Closing an energy window from both sides: 6 electrons in 7 orbitals of the anion N=C=C[S-] with its N–C2 bond stretched to 1.45 Å

The anion C₂H₂NS⁻ (SMILES N=C=C[S-], with its heavy atoms numbered from the left), with its N–C2 bond stretched from 1.24 to 1.45 Å. Bond lengths in Å: C2–C3 1.30. We keep 6 electrons in 7 localized RHF/6-31G orbitals, and freeze the other 32. Filled in the mean field: 1 = σ(C2–C3), 2 = σ(N–C2), 3 = π(C2–C3). Empty: 4 = σ*(N–C2), 5 = π*(N–C2), 6 = π*(C2–C3), 7 = σ*(C2–C3).

H = Σ h_pq E_pq + ½ Σ (pq|rs)(E_pq E_rs − δ_qr E_ps), where E_pq = a_p†a_q + b_p†b_q, and a and b annihilate up and down electrons. Our bounds are for this finite model, defined by these rounded integrals, with h_pq = h_qp, (pq|rs) = (qp|rs) = (rs|pq) and all others zero. Repulsion integrals under 12 were replaced by their mean field. All energies are in millihartree.
h11 = −3318, h22 = −2913, h33 = −2432, h44 = −1906, h55 = −2281, h66 = −2078, h77 = −1894, h12 = −49, h14 = −60, h17 = −175, h23 = 3, h24 = 329, h27 = 28, h36 = −265, h46 = 30, h47 = 134, h56 = 1, h57 = −28, h67 = −2
(11|11) = 755, (11|22) = 385, (11|33) = 529, (11|44) = 394, (11|55) = 471, (11|66) = 508, (11|77) = 693, (22|22) = 716, (22|33) = 372, (22|44) = 681, (22|55) = 512, (22|66) = 381, (22|77) = 390, (33|33) = 470, (33|44) = 366, (33|55) = 398, (33|66) = 462, (33|77) = 516, (44|44) = 702, (44|55) = 523, (44|66) = 379, (44|77) = 395, (55|55) = 522, (55|66) = 399, (55|77) = 459, (66|66) = 478, (66|77) = 521, (77|77) = 692
(13|13) = 72, (14|14) = 17, (15|15) = 38, (16|16) = 27, (17|17) = 142, (23|23) = 21, (24|24) = 173, (25|25) = 31, (26|26) = 24, (27|27) = 15, (34|34) = 16, (35|35) = 12, (36|36) = 134, (37|37) = 30, (45|45) = 41, (46|46) = 23, (47|47) = 14, (56|56) = 13, (57|57) = 32, (67|67) = 42
(11|12) = −20, (11|14) = 61, (11|17) = 16, (11|24) = −99, (11|27) = 20, (11|36) = 15, (11|47) = 16, (22|14) = −27, (22|17) = 79, (22|24) = 13, (22|27) = −52, (22|36) = 122, (22|47) = 35, (33|14) = 20, (33|24) = −81, (33|36) = 12, (44|14) = −24, (44|17) = 83, (44|24) = 46, (44|27) = −43, (44|36) = 117, (44|47) = 36, (55|17) = 86, (55|24) = −42, (55|36) = 92, (55|47) = 21, (66|14) = 16, (66|24) = −75, (77|12) = −18, (77|14) = 50, (77|24) = −101, (77|27) = 16, (77|47) = 16
(12|17) = 17, (12|24) = −14, (12|36) = 18, (13|23) = 16, (13|26) = 23, (13|46) = −19, (13|67) = 50, (14|24) = −12, (14|36) = −16, (15|25) = 20, (15|45) = −22, (15|57) = 32, (16|23) = 14, (16|37) = 28, (17|24) = −32, (17|27) = −18, (17|36) = 105, (17|47) = 25, (23|26) = 21, (23|34) = −17, (23|46) = −21, (24|36) = −37, (24|47) = −15, (25|45) = −20, (25|57) = 17, (26|34) = −18, (26|46) = −21, (26|67) = 15, (27|36) = −17, (34|46) = 18, (36|47) = 17, (45|57) = −14, (46|67) = −12

We want a narrow window on the energy E of the lowest singlet. Is the lower bound or the trial state more at fault? The variational 2-RDM (two-electron reduced density matrix) lower bound, or bootstrap, is a semidefinite program. Its unknowns are the one- and two-body moments (expectation values), and it minimizes ⟨H⟩ under conditions that the true state meets. The moments that it finds, the minimizer, need not be those of any state. They can be taken real, and averaged over spin rotations. We start with the sum rules ⟨N⟩ = 6, ⟨E_pq N⟩ = 6⟨E_pq⟩ and ⟨S²⟩ = 0, and with ⟨O†O⟩ ≥ 0 for every O that removes two electrons (the P condition), adds two (Q) or moves one (G). At each step we try further conditions, going on to larger ones, up to a limit, if none gains much. We shortlist them by their results, and from that list keep the cheapest that gains at least nine tenths as much as the best. We then try some larger trial states, and take the smallest that would gain more than that condition did. As if full CI were out of reach, we allow at most 416 coefficients.

For orbital 1, say, α1 = a1†a1, β1 = b1†b1, α1′ = 1 − α1, n1 = E11, m1 = 2 − n1, S1 is its spin, and z1, s1 and d1 project on zero, single and double occupation. A configuration lists the number of electrons in each orbital. The upper bound comes from a cheap configuration-interaction (CI) trial state, here CI in the configurations 2220000, 2200020, 1210011, 2022000 and 0220002, at −10483.912. Its main configurations, with their weights rounded down, are 2220000 96.1%, 2200020 2.3%, 2022000 0.68%, 1210011 0.62%, 0220002 0.20%. We start from the minimizer's likeliest configuration, and add others, now and later, in order of their gains in perturbation theory. Numbers are computed in floating point unless they are called proved. Proved bounds are rounded outwards. Unproved energies and gains can be off by 1 in their last digit, as we round them so that they add up. Working uses the printed numbers, an expectation value given without working uses the unrounded moments, and a 0 may be a small number rounded.

Step 1. P, Q and G give −10500.927, which leaves a gap of 17.015. We show a few of the moments, rounded, in units of 10⁻⁴. We mostly pick ones that differ a lot from the trial state's, or that a test below depends on.
moment | meaning | trial state | minimizer
n5 | electrons in π*(N–C2) | 0 | 79
z1 | σ(C2–C3) empty | 21 | 48
m1m2 | holes in σ(C2–C3) times holes in σ(N–C2) | 0 | 172
m2n4 | holes in σ(N–C2) times electrons in σ*(N–C2) | 275 | 396
m2n7 | holes in σ(N–C2) times electrons in σ*(C2–C3) | 0 | 101
S1·S3 | spin correlation of σ(C2–C3) and π(C2–C3) | −29 | −48
E62E43 | electrons from σ(N–C2) to π*(C2–C3) and from π(C2–C3) to σ*(N–C2) | 0 | 676
Against the trial state, the minimizer changes the terms of H that move no electrons by +20.97. Among the others, it saves most on moving two electrons from σ(N–C2) and π(C2–C3) to σ*(N–C2) and π*(C2–C3) (−5.84), then two electrons from σ(C2–C3) and π(C2–C3) to π*(C2–C3) and σ*(C2–C3) (−4.82), then a pair from σ(N–C2) to σ*(N–C2) (−3.78).
With K = n4 + n5 + n6 + n7 electrons excited, ⟨K(K − 1)⟩/⟨K⟩ would be 1 for double excitations alone. It is 1.00 in the trial state and 1.67 in the minimizer, whose excitations come in larger bunches.

Erdahl's T1 condition is ⟨O†O + OO†⟩ ≥ 0 for any sum O of products of three annihilators. The three-body terms cancel. T2 is like T1, but for products of a creator followed by two annihilators. The negative eigenvalues of the whole T1 matrix, over spin orbitals, add up to −1331 in those units, with most weight on products of the orbitals 246 (8%), 135 (8%), 247 (8%) and 147 (6%). Those of T2 add up to −6638, led by 3†24 (3%), 1†24 (3%), 2†24 (2%) and 1†23 (2%).

To find the numbered tests, we scan thousands of simple inequalities at the minimizer, and pick a few that it breaks, favouring short ones with a large estimated gain.

(1) W = 3 S1·S3 + 2 S1·S7 vanishes unless σ(C2–C3) has an unpaired electron. If only orbital 3 has one too, W ≥ −9/4, and if only 7 has, W ≥ −3/2. If both have, W is 5/4 in the quartet and −5/4 ± ½√7 in the doublets. So, rounding down, W ≥ −(21/8) s1.
⟨(21/8) s1 + 3 S1·S3 + 2 S1·S7⟩ = (21/8)(72) + 3(−48) + 2(−39) = −33, which is impossible. The trial state gives 10.6.

(2) X = β4 + α7 − α2′ takes integer values, so X(X − 1) ≥ 0.
⟨½X(X − 1)⟩ = ⟨α2′ − α2′β4 − α2′α7 + β4α7⟩ = 107 − 99 − 26 + 10 = −8, which is impossible. The trial state gives 0.

Braces limit O to some orbitals. Three sets in braces give the orbitals for each of O's three factors. We can ask that a few orbitals have a positive reduced density matrix, with only the electron numbers and spins that the other orbitals can complete. Its higher moments are new unknowns, shared with any other condition on those orbitals.
A condition's cost is its number of Lagrange multipliers: one for an equation or inequality, and r(r + 1)/2 for each spin block with r rows, which makes 3724 for P, Q and G. Its least eigenvalue is that of its matrix at the current minimizer, in the moments' units, with a row for each distinct product of operators. Its gain is the rise in the bound when we add it and solve again. A density matrix has a row for each allowed state. Higher moments are chosen to make the least eigenvalue as large as possible, even where kept conditions share them.
To search for good orbitals for a type of condition, we estimate the gains of many choices, solve with up to three of the most promising, and list the best. Other candidates may just take the orbitals of a numbered test. In all we solve with 13 conditions, and list 6.
condition | cost | least eigenvalue | gain
T2 on {2,3} | 39 | −3.8 | 0.027
density matrix of {1,2,4} | 105 | −3.5 | 0.906
density matrix of {2,4,7} | 105 | −0.86 | 0.169
T1 on {1,2}{4,6,7}{4,6,7} | 192 | −28 | 0.766
(1) for every choice of orbitals | 210 | – | 0.153
T1 on {1,2,4,7} | 220 | −26 | 0.840
We keep the density matrix of {1,2,4}, and the gap falls to 16.109.

We can also lower the upper bound. The trial state has 6 coefficients, one for each spin-adapted configuration, and we try some with more.
trial state | coefficients | fall in energy
the same CI with 2111010, 1211010, 1121001 and 0220200 added | 13 | 4.721
CISD (up to two electrons moved from 2220000) | 91 | 7.969
CI with at most two singly occupied orbitals | 245 | −8.089
CISDT (up to three electrons moved from 2220000) | 255 | 8.119
We move to the same CI with 2111010, 1211010, 1121001 and 0220200 added, at −10488.633, and the gap falls to 11.388.

Step 2.
moment | meaning | trial state | minimizer
d7 | σ*(C2–C3) doubly occupied | 20 | 38
m3 | holes in π(C2–C3) | 542 | 676
z2 | σ(N–C2) empty | 68 | 103
m2m3 | holes in σ(N–C2) times holes in π(C2–C3) | 15 | 151
E42² | a pair from σ(N–C2) to σ*(N–C2) | −1610 | −1836
⟨K(K − 1)⟩/⟨K⟩ is 1.53, against 1.00 in the trial state.

The negative eigenvalues of T1 add up to −934, led by 246 (11%), 247 (6%), 137 (6%) and 124 (5%). Those of T2 add up to −4924, led by 3†24 (4%), 4†34 (2%), 6†17 (2%) and 4†46 (2%).

(3) The spin of σ*(C2–C3) can't pair fully with σ(C2–C3) and π*(C2–C3) at once. They have spin j ≤ 1, and its product with a spin ½ is at least −(j + 1)/2. So S7·(S1 + S6) ≥ −s7.
⟨s7 + S1·S7 + S6·S7⟩ = 70 + (−38) + (−47) = −15, which is impossible. The trial state gives 1.

(4) The spin of π(C2–C3) can couple to σ(N–C2) only while that holds one electron, and S2·S3 is −¾ in a singlet and ¼ in a triplet. So S2·S3 ≥ −¾ s2.
⟨¾ s2 + S2·S3⟩ = ¾(13) + (−19) = −9.25, which is impossible. The trial state gives 2.3.

We solve with 16 conditions, and list 8.
condition | cost | least eigenvalue | gain
density matrix of {2,3} | 15 | −1.5 | 0.036
(4) for every choice of orbitals | 42 | – | 0.072
density matrix of {1,6,7} | 105 | −0.74 | 0.408
(3) for every choice of orbitals | 105 | – | 0.205
T1 on {1,2,4,7} | 220 | −15 | 0.377
T2 on {1,4}†{3,6}{1,2,4} | 378 | −21 | 0.606
T2 on {1,6,7} | 423 | −11 | 0.274
T1 on {7}{1,2,3,4,6}{1,3,4,6,7} | 490 | −16 | 0.540
We keep T2 on {1,4}†{3,6}{1,2,4}, and the gap falls to 10.782.

trial state | coefficients | fall in energy
the same CI with 2002020 and 0200022 added | 15 | 1.067
the same CI with 2002020, 0200022, 2020200 and 1120200 added | 17 | 1.920
CI with no singly occupied orbital (DOCI) | 35 | −14.464
CISD (up to two electrons moved from 2220000) | 91 | 3.248
We move to the same CI with 2002020 and 0200022 added, at −10489.700, and the gap falls to 9.715.

Step 3. The unit is now 10⁻⁵.
moment | meaning | trial state | minimizer
n5 | electrons in π*(N–C2) | 67 | 568
z2 | σ(N–C2) empty | 709 | 1021
m2m3 | holes in σ(N–C2) times holes in π(C2–C3) | 232 | 1669
S2·S7 | spin correlation of σ(N–C2) and σ*(C2–C3) | 2 | 88
E61E73 | electrons from σ(C2–C3) to π*(C2–C3) and from π(C2–C3) to σ*(C2–C3) | 780 | −1279
Against the trial state, the minimizer changes the terms of H that move no electrons by +12.88. Among the others, it saves most on moving two electrons from σ(C2–C3) and π(C2–C3) to π*(C2–C3) and σ*(C2–C3) (−3.45), then a pair from σ(N–C2) to σ*(N–C2) (−2.22), then two electrons from σ(C2–C3) and σ(N–C2) to π*(N–C2) (−1.89).
⟨K(K − 1)⟩/⟨K⟩ is 1.59, against 1.03 in the trial state.

The negative eigenvalues of T1 add up to −8827, led by 246 (8%), 137 (7%), 247 (7%) and 135 (6%). Those of T2 add up to −48407, led by 3†24 (4%), 6†17 (3%), 7†35 (2%) and 6†24 (2%).

(5) The spin of σ*(C2–C3) can couple to σ(N–C2) only while that holds one electron. So S2·S7 ≤ ¼ s2.
⟨¼ s2 − S2·S7⟩ = ¼(108) − 88 = −61, which is impossible. The trial state gives 43.

(6) This tests the amplitude for moving two electrons from π(C2–C3) and σ*(N–C2) to σ(N–C2) and π*(C2–C3) with the T2 operators u = b2†a2b4, v = b1†a2b4 and w = b3†a2b6, writing (u,v) for ⟨u†v + vu†⟩.
(u,u) = ⟨α2β2′β4 + α2′β2β4′⟩ = ⟨α2′ − α2′β2′ − α2′β4 + β2′β4⟩ = 1075 − 1021 − 944 + 940 = 50
(v,v) = ⟨β1′α2β4 + β1α2′β4′⟩ = ⟨α2′ − β1′α2′ + β1′β4 − α2′β4⟩ = 1075 − 219 + 176 − 944 = 88
(w,w) = ⟨α2β3′β6 + α2′β3β6′⟩ = ⟨α2′ − α2′β3′ − α2′β6 + β3′β6⟩ = 1075 − 455 − 288 + 3065 = 3397
(u,v) = ⟨b2†b1α2′ − b2†b1β4⟩ = 70 − 83 = −13
(u,w) = ⟨−b2†b6†b4b3⟩ = −626
(v,w) = ⟨−b1†b6†b4b3⟩ = −285
For O = 5u + 2v + w, (O,O) = 25(50) + 4(88) + 3397 + 20(−13) + 10(−626) + 4(−285) = −2661, which is impossible. The trial state gives 838. Mixing in 2661/3499 ≈ 76% of the trial state would repair it, so alone it can close at most that much of the gap.

We solve with 12 conditions, and list 7.
condition | cost | least eigenvalue | gain
(6) alone | 1 | – | 0.205
T2 on {2,7} | 39 | −71 | 0.027
(5) for every choice of orbitals | 42 | – | 0.096
density matrices of {1,2,7}, {1,6,7}, {2,3,7} and {2,4,7} | 420 | −14 | 0.777
T1 on {7}{1,2,3,4,6}{1,3,4,6,7} | 490 | −193 | 0.503
T1 on {1,2,4,5,7} | 875 | −217 | 0.757
density matrix of {1,2,4,7} | 902 | −6.9 | 1.642
We keep the density matrix of {1,2,4,7}, and the gap falls to 8.073.

trial state | coefficients | fall in energy
the same CI with 2020200 and 1120200 added | 17 | 0.853
CISD (up to two electrons moved from 2220000) | 91 | 2.181
multireference CISD (up to two electrons moved from 2220000, 2200020 or 2022000) | 202 | 3.895
CISDT (up to three electrons moved from 2220000) | 255 | 2.331
We move to CISD (up to two electrons moved from 2220000), at −10491.881, and the gap falls to 5.892.

Step 4. The unit is now 10⁻⁴.
moment | meaning | trial state | minimizer
d7 | σ*(C2–C3) doubly occupied | 24 | 35
m3 | holes in π(C2–C3) | 534 | 638
m2m3 | holes in σ(N–C2) times holes in π(C2–C3) | 16 | 140
S3·S7 | spin correlation of π(C2–C3) and σ*(C2–C3) | 17 | 25
E63² | a pair from π(C2–C3) to π*(C2–C3) | −2891 | −3115
⟨K(K − 1)⟩/⟨K⟩ is 1.48, against 1.00 in the trial state.

The negative eigenvalues of T1 add up to −655, led by 137 (9%), 367 (8%), 246 (8%) and 135 (7%). Those of T2 add up to −3633, led by 3†24 (4%), 3†36 (4%), 6†36 (2%) and 6†17 (2%).

(7) W = S1·S7 − 3 S3·S7 vanishes unless σ*(C2–C3) has an unpaired electron. If only orbital 1 has one too, W ≥ −¾, and if only 3 has, W ≥ −¾. If both have, W is −½ in the quartet and ½ ± ½√13 in the doublets. So, rounding down, W ≥ −(11/8) s7.
⟨(11/8) s7 + S1·S7 − 3 S3·S7⟩ = (11/8)(69) + (−39) − 3(25) ≈ −19.1, which is impossible. The trial state gives 12.5. So alone it can close at most 19.1/31.6 ≈ 60% of the gap.

We solve with 13 conditions, and list 7.
condition | cost | least eigenvalue | gain
(7) alone | 1 | – | 0.040
(7) for every choice of orbitals | 210 | – | 0.104
T1 on {6,7}{1,2,3}{1,3,6} | 370 | −20 | 0.342
density matrices of {1,2,7}, {1,6,7}, {2,3,7} and {2,4,7} | 420 | −1.5 | 0.571
T1 on {1,2,3,6,7} | 875 | −24 | 0.548
density matrix of {1,3,6,7} | 902 | −0.65 | 1.126
T2 on {1,2,3}†{2,3}{2,4,6,7} | 1266 | −21 | 0.472
We keep the density matrix of {1,3,6,7}, and the gap falls to 4.766.

trial state | coefficients | fall in energy
the same CI with 2002020, 0200022 and 1012011 added | 95 | 1.296
the same CI with 2002020, 0200022, 1012011, 1101021, 0022002, 0111012, 1112010 and 0200220 added | 103 | 1.571
multireference CISD (up to two electrons moved from 2220000 or 2200020) | 148 | 1.315
multireference CISD (up to two electrons moved from 2220000, 2200020 or 2022000) | 202 | 1.714
We move to the same CI with 2002020, 0200022 and 1012011 added, at −10493.177, and the gap falls to 3.470.

We stop here, at our limit of four steps.

T2′ extends T2 by letting each of its two squares add its own single annihilators, on any of the same orbitals, to O.
These four additions cost 2287. Leaving out each addition in turn would lose 0.000, 0.123, 1.977 and 1.126. So the density matrix of {1,2,4} could now be dropped. For comparison, with the last trial state, P, Q and G would leave 2.816 with all of T1 at a cost of 6958, or 0.685 with all of T2′ at a cost of 74781.

For the conditions that we kept, the Lagrange multipliers write H as a constant plus terms with nonnegative expectation values (a sum-of-squares certificate, too long to print). Rounding them and the trial state, checking in exact arithmetic and rounding the result outwards proves −10496.648 ≤ E ≤ −10493.176.
Evaluating the certificate in the trial state shows where the remaining gap is, rounded so as to add up: 0.451 in P, 0.270 in Q, 1.992 in G, 0.014 in the density matrix of {1,2,4}, 0.197 in T2 on {1,4}†{3,6}{1,2,4}, 0.329 in the density matrix of {1,2,4,7} and 0.217 in the density matrix of {1,3,6,7}. Full CI, which is affordable here, gives −10493.734, so 0.557 of the gap is the trial state's own error.